Ground state of a quantum tree with ten Dirichlet ends

The wires are AB, AC, BD, DE, DF, DG, FI, GH, HK, IJ, AO, BO, CO, CO, EO, EO, FO, GO, HO, IO of length 1. On each, the Hamiltonian is −d²/dx². At an end marked O, ψ = 0. At the vertices A to K, ψ is continuous and its outgoing slopes add up to zero. Bound the lowest level λ₁.

Bounds are rounded outwards (lower ones down, upper ones up), and the tabulated energies are rounded up. Gaps come from the printed bounds.

The total length is 20, and cutting HK or IJ would isolate a part from O, so rearrangement onto an interval with one free end gives λ₁ ≥ π²/1600 ≥ 0.00616.

The torsion function w solves −w″ = 1. Its vertex values, named after the vertices, obey Σ(own − neighbour's)/ℓ = Σℓ/2, summed over a vertex's wires, of lengths ℓ:

6A − 2B − 2C = 3
−2A + 6B − 2D = 3
−2A + 6C = 3
−B + 4D − E − F − G = 2
−2D + 6E = 3
−2D + 6F − 2I = 3
−2D + 6G − 2H = 3
−2G + 6H − 2K = 3
−2F + 6I − 2J = 3
−2I + 2J = 1
−2H + 2K = 1

So (A, B, C, D, E, F, G, H, I, J, K) = (240, 292, 167, 375, 212, 324, 324, 336, 336, 423, 423)/174.

wire | ℓ | w, with x from the first end | maximum | ∫w | ∫w²
AB | 1 | 40/29 + 139x/174 − x²/2 | 1.698 at x = 139/174 | 1.612 | 2.608
AC | 1 | 40/29 + 7x/87 − x²/2 | 1.383 at x = 7/87 | 1.253 | 1.586
BD | 1 | 146/87 + 85x/87 − x²/2 | 2.155 at x = 85/87 | 2 | 4.020
DE | 1 | 125/58 − 38x/87 − x²/2 | 2.155 at D | 1.770 | 3.208
DF | 1 | 125/58 + 6x/29 − x²/2 | 2.177 at x = 6/29 | 2.092 | 4.385
DG | 1 | 125/58 + 6x/29 − x²/2 | 2.177 at x = 6/29 | 2.092 | 4.385
FI | 1 | 54/29 + 33x/58 − x²/2 | 2.024 at x = 33/58 | 1.980 | 3.922
GH | 1 | 54/29 + 33x/58 − x²/2 | 2.024 at x = 33/58 | 1.980 | 3.922
HK | 1 | 56/29 + x − x²/2 | 2.431 at K | 2.264 | 5.150
IJ | 1 | 56/29 + x − x²/2 | 2.431 at J | 2.264 | 5.150
AO | 1 | 40/29 − 51x/58 − x²/2 | 40/29 at A | 0.773 | 0.757
BO | 1 | 146/87 − 205x/174 − x²/2 | 1.678 at B | 0.922 | 1.087
CO | 1 | 167/174 − 40x/87 − x²/2 | 0.9598 at C | 0.563 | 0.395
CO | 1 | 167/174 − 40x/87 − x²/2 | 0.9598 at C | 0.563 | 0.395
EO | 1 | 106/87 − 125x/174 − x²/2 | 1.218 at E | 0.693 | 0.605
EO | 1 | 106/87 − 125x/174 − x²/2 | 1.218 at E | 0.693 | 0.605
FO | 1 | 54/29 − 79x/58 − x²/2 | 54/29 at F | 1.014 | 1.319
GO | 1 | 54/29 − 79x/58 − x²/2 | 54/29 at G | 1.014 | 1.319
HO | 1 | 56/29 − 83x/58 − x²/2 | 56/29 at H | 1.049 | 1.412
IO | 1 | 56/29 − 83x/58 − x²/2 | 56/29 at I | 1.049 | 1.412

For a positive function, the least value of −w″/w is a lower bound (Barta), so λ₁ ≥ 1/max w ≥ 0.4113. As a trial state, w gives λ₁ ≤ ∫w/∫w² ≈ 27.64/47.64, at most 0.5802.

Grounding one more vertex (ψ = 0 there) gives a lowest level of at most λ₂. The new torsion function peaks at 91/38 for A, 2.314 for B, 2.421 for C, 2 for D, 2.345 for E, 2.302 for F, 2.302 for G, 2.381 for H, 2.381 for I, 2.407 for J and 2.407 for K. With D grounded it has A = 15/14, B = 6/7, C = 6/7, E = 1/2, F = 1, G = 1, H = 3/2, I = 3/2, J = 2, K = 2 and peaks at J and at K, so Barta gives λ₂ ≥ 0.500.

The energy of w is 27.64/47.64 ≈ 0.5802, and its variance is 20/47.64 − 0.5802² ≈ 0.0832. Temple's inequality needs λ₂ above that energy, so 0.5 is of no use with w. Each further step solves −v″ = w and replaces w by v. The table gives its energy and variance, and Temple's bound both with λ₂ ≥ 0.5 and with λ₂ ≥ 0.707, which an exact count of levels proves.

step | upper | variance | lower, with 0.5 | with 0.707 | smaller gap/upper | time so far
1 | 0.5802 | 0.0832 | no bound | no bound | – | <1 ms
2 | 0.55442 | 0.003745 | no bound | 0.5298 | 4.4% | 2 ms
3 | 0.5496 | 0.00092 | no bound | 0.5437 | 1.1% | 5 ms
4 | 0.5482 | 0.00027 | no bound | 0.5464 | 0.33% | 7 ms

With the bound on λ₂ at 1.29 times the last energy, this converges slowly. On a wire of length ℓ, a solution of energy k² is fixed by its end values, which allows an exact count. The number of levels below k² is Σ⌊kℓ/π⌋ plus the number of negative Gaussian pivots of the vertex matrix with diagonal Σ cot kℓ and off-diagonals −1/sin kℓ.

Here every kℓ is below π, so only the pivots count.

k | pivots, A to K | count
0.7399 | 3.29, 2.62, 2.45, 3.48, 2.65, 2.50, 2.26, 2.31, 2.27, 0.127, 0.00031 | 0
0.74 | 3.29, 2.62, 2.44, 3.48, 2.65, 2.50, 2.26, 2.31, 2.27, 0.127, −0.00074 | 1

The count alone gives 0.54745 ≤ λ₁ ≤ 0.54760.